Handy–Bessis bounds for the potential 4/r + r³ (four dimensions, ℓ = 1)

A particle in four dimensions has H = p² + V(r), with V = 4/r + r³ and ħ = 2m = 1. Its angular momentum is ℓ = 1. Bound the lowest level of this sector, E₀.

Bounds, including derived ones, are rounded outwards (lower ones down, upper ones up). Widths and widening factors come from the printed numbers.

The reduced radial function u obeys −u″ + Uu = Eu, with U = 3.75r⁻² + 4r⁻¹ + r³, and vanishes at the origin like r^(5/2). The lowest state has no node, so μₜ = ∫rᵗ Gu dr, with G = r^(5/2), are the moments of a positive measure. For a test function Gh, (H − E)Gh = GR with
  R = −h″ − 5r⁻¹h′ + (r³ + 4r⁻¹ − E)h.
At E = E₀, ∫GRu dr = 0. Taking h = rᵗ gives
  μₜ₊₃ − Eμₜ + 4μₜ₋₁ − t(t + 4)μₜ₋₂ = 0
With μ₀ = 1, in terms of E, μ₁, μ₋₁ and μ₂,
  μ₃ = E − 4μ₋₁
  μ₄ = −4 + Eμ₁ + 5μ₋₁
  μ₅ = 12 − 4μ₁ + Eμ₂
  μ₆ = E² + 21μ₁ − 4Eμ₋₁ − 4μ₂

Their Hankel matrix must be positive, also when weighted by r⁻¹. For instance,
  μ₁μ₃ − μ₂² = Eμ₁ − 4μ₁μ₋₁ − μ₂² ≥ 0
  μ₂μ₄ − μ₃² = −E² − 4μ₂ + 8Eμ₋₁ + Eμ₁μ₂ + 5μ₂μ₋₁ − 16μ₋₁² ≥ 0
Where that fails, some h has R > 0, which the integral above forbids at E₀. At E = 9,
  h = r³ − 20r + 36.5
  h′ = 3r² − 20
  h″ = 6r
  R = r⁶ − 20r⁴ + 27.5r³ + 4r² + 159r − 408.5 + 246r⁻¹
R is positive for r > 0, with minimum 2.0 at r ≈ 1.24. As h > 0 too, the local energy E + R/h exceeds E, and E₀ > 9 (Barta).
At E = 13,
  h = r⁵ + 1000r⁴ − 8000r³ + 20400r² − 13700r − 7250
  h′ = 5r⁴ + 4000r³ − 24000r² + 40800r − 13700
  h″ = 20r³ + 12000r² − 48000r + 40800
  R = r⁸ + 1000r⁷ − 8000r⁶ + 20387r⁵ − 26696r⁴ + 100705r³ − 329200r² + 427700r − 205350 + 39500r⁻¹
R is positive for r > 0, with minimum 140 at r ≈ 2.02. Here h changes sign at r ≈ 2.37. Kept only where h < 0, so that hR < 0, the test function is a trial state of energy below E, so E₀ < 13.
The table has the best bounds found as more moments are used, each with an exactly checked h. Diagonalization guides the search for E. The interval's width is relative to the first excitation energy in this sector, E₁ − E₀ ≈ 6.74.

moments up to | matrix size | E₀ | width | seconds
r⁴ | 3 | ≥ 4.9 | — | 0.03
r⁶ | 4 | ≥ 9.5 | — | 0.03
r⁸ | 5 | [10.33, 12.6] | 0.34 | 0.05
r¹⁰ | 6 | [10.42, 10.84] | 0.062 | 0.05
r¹² | 7 | [10.732, 10.84] | 0.016 | 0.07
r¹⁴ | 8 | [10.745, 10.7605] | 0.0023 | 0.08
r¹⁶ | 9 | [10.7545, 10.7570] | 3.7×10⁻⁴ | 0.1
r²⁰ | 11 | [10.75570, 10.755824] | 1.8×10⁻⁵ | 0.2
r²⁴ | 13 | [10.7558043, 10.7558075] | 4.7×10⁻⁷ | 0.2
r²⁸ | 15 | [10.75580651, 10.75580659] | 1.2×10⁻⁸ | 0.3

With moments up to r¹⁰: leaving out the matrix weighted by r⁻¹ widens the interval to [10.39, 10.84], by a factor of 1.07. Any positive factor may multiply both the measure and the test function, which changes the recursion. With moments up to r¹⁰, and factors scaled to the diagonalized state's size:

factor | E₀ | width
exp(−r) | [10.69, 10.99] | 0.045
exp(−2r) | [10.63, 10.82] | 0.028
exp(−5r) | [10.51, 10.81] | 0.045
exp(−0.3r²) | [10.744, 10.81] | 0.0098
exp(−0.7r²) | [10.7524, 10.7571] | 7.0×10⁻⁴
exp(−2r²) | [−430.1, 11.7] | 66

With the factor exp(−0.7r²),
  R = −h″ + (2.8r − 5r⁻¹)h′ + (r³ − 1.96r² + 8.4 + 4r⁻¹ − E)h
  μₜ₊₃ − 1.96μₜ₊₂ + [2.8(t + 3) − E]μₜ + 4μₜ₋₁ − t(t + 4)μₜ₋₂ = 0
At E = 10.745,
  h = r⁵ − 6r⁴ + 8r³ − 2.8r² + 18.3r + 23.8
  h′ = 5r⁴ − 24r³ + 24r² − 5.6r + 18.3
  h″ = 20r³ − 72r² + 48r − 5.6
  R = r⁸ − 7.96r⁷ + 19.76r⁶ − 6.825r⁵ − 25.342r⁴ − 32.628r³ + 168.238r² − 170.8735r + 50.989 + 3.7r⁻¹
R is positive for r > 0, with minimum 0.048 at r ≈ 1.03. Also h > 0, so E₀ > 10.745.
At E = 10.83,
  h = r³ − 1.5r² − 3.9r − 4
  h′ = 3r² − 3r − 3.9
  h″ = 6r − 3
  R = r⁶ − 3.46r⁵ − 0.96r⁴ + 9.614r³ + 7.085r² − 28.443r + 12.12 + 3.5r⁻¹
R is positive for r > 0, with minimum 0.11 at r ≈ 1.19. Here h changes sign at r ≈ 3.14, so E₀ < 10.83.

moments up to | E₀ with this factor | width | seconds
r⁴ | ≥ 10.27 | — | 0.02
r⁶ | [10.34, 10.81] | 0.070 | 0.04
r⁸ | [10.748, 10.81] | 0.0092 | 0.05
r¹⁰ | [10.7524, 10.7571] | 7.0×10⁻⁴ | 0.05
r¹² | [10.75562, 10.75598] | 5.3×10⁻⁵ | 0.06
r¹⁴ | [10.755798, 10.755828] | 4.5×10⁻⁶ | 0.08
r¹⁶ | [10.7558043, 10.7558071] | 4.2×10⁻⁷ | 0.1
r²⁰ | [10.75580651, 10.75580655] | 5.9×10⁻⁹ | 0.1

Let E* be the lowest level for ℓ = 2. With test functions r^(7/2) exp(−0.7r²) h,
  R = −h″ + (2.8r − 7r⁻¹)h′ + (r³ − 1.96r² + 11.2 + 4r⁻¹ − E)h
  μₜ₊₃ − 1.96μₜ₊₂ + [2.8(t + 4) − E]μₜ + 4μₜ₋₁ − t(t + 6)μₜ₋₂ = 0
  μ₃ = −11.2 + E − 4μ₋₁ + 1.96μ₂
  μ₄ = (−16220 + 1225E − 8750μ₁ + 625Eμ₁ − 525μ₋₁ + 2401μ₂)/625
  μ₅ = (−544780 + 60025E − 491250μ₁ + 30625Eμ₁ − 25725μ₋₁ − 144851μ₂ + 15625Eμ₂)/15625
At E = 13.394,
  h = r⁵ − 5r⁴ + 2.8r³ + 3r² + 16.3r + 39.67
  h′ = 5r⁴ − 20r³ + 8.4r² + 6r + 16.3
  h″ = 20r³ − 60r² + 16.8r + 6
  R = r⁸ − 6.96r⁷ + 12.6r⁶ + 9.318r⁵ − 30.61r⁴ − 49.9012r³ + 143.6648r² − 53.7222r − 69.83598 + 44.58r⁻¹
R is positive for r > 0, with minimum 0.026 at r ≈ 1.71. Also h > 0, so E* > 13.394.
At E = 13.5,
  h = r³ + 5r² − 23r − 9
  h′ = 3r² + 10r − 23
  h″ = 6r + 10
  R = r⁶ + 3.04r⁵ − 32.8r⁴ + 42.18r³ + 38.14r² − 18.5r − 151.3 + 125r⁻¹
R is positive for r > 0, with minimum 0.14 at r ≈ 2.15. Here h changes sign at r ≈ 3.17, so E* < 13.5.
Moments up to r²⁰ put E* in [13.40057437, 13.40057440], and E* − E₀ in [2.64476782, 2.64476789].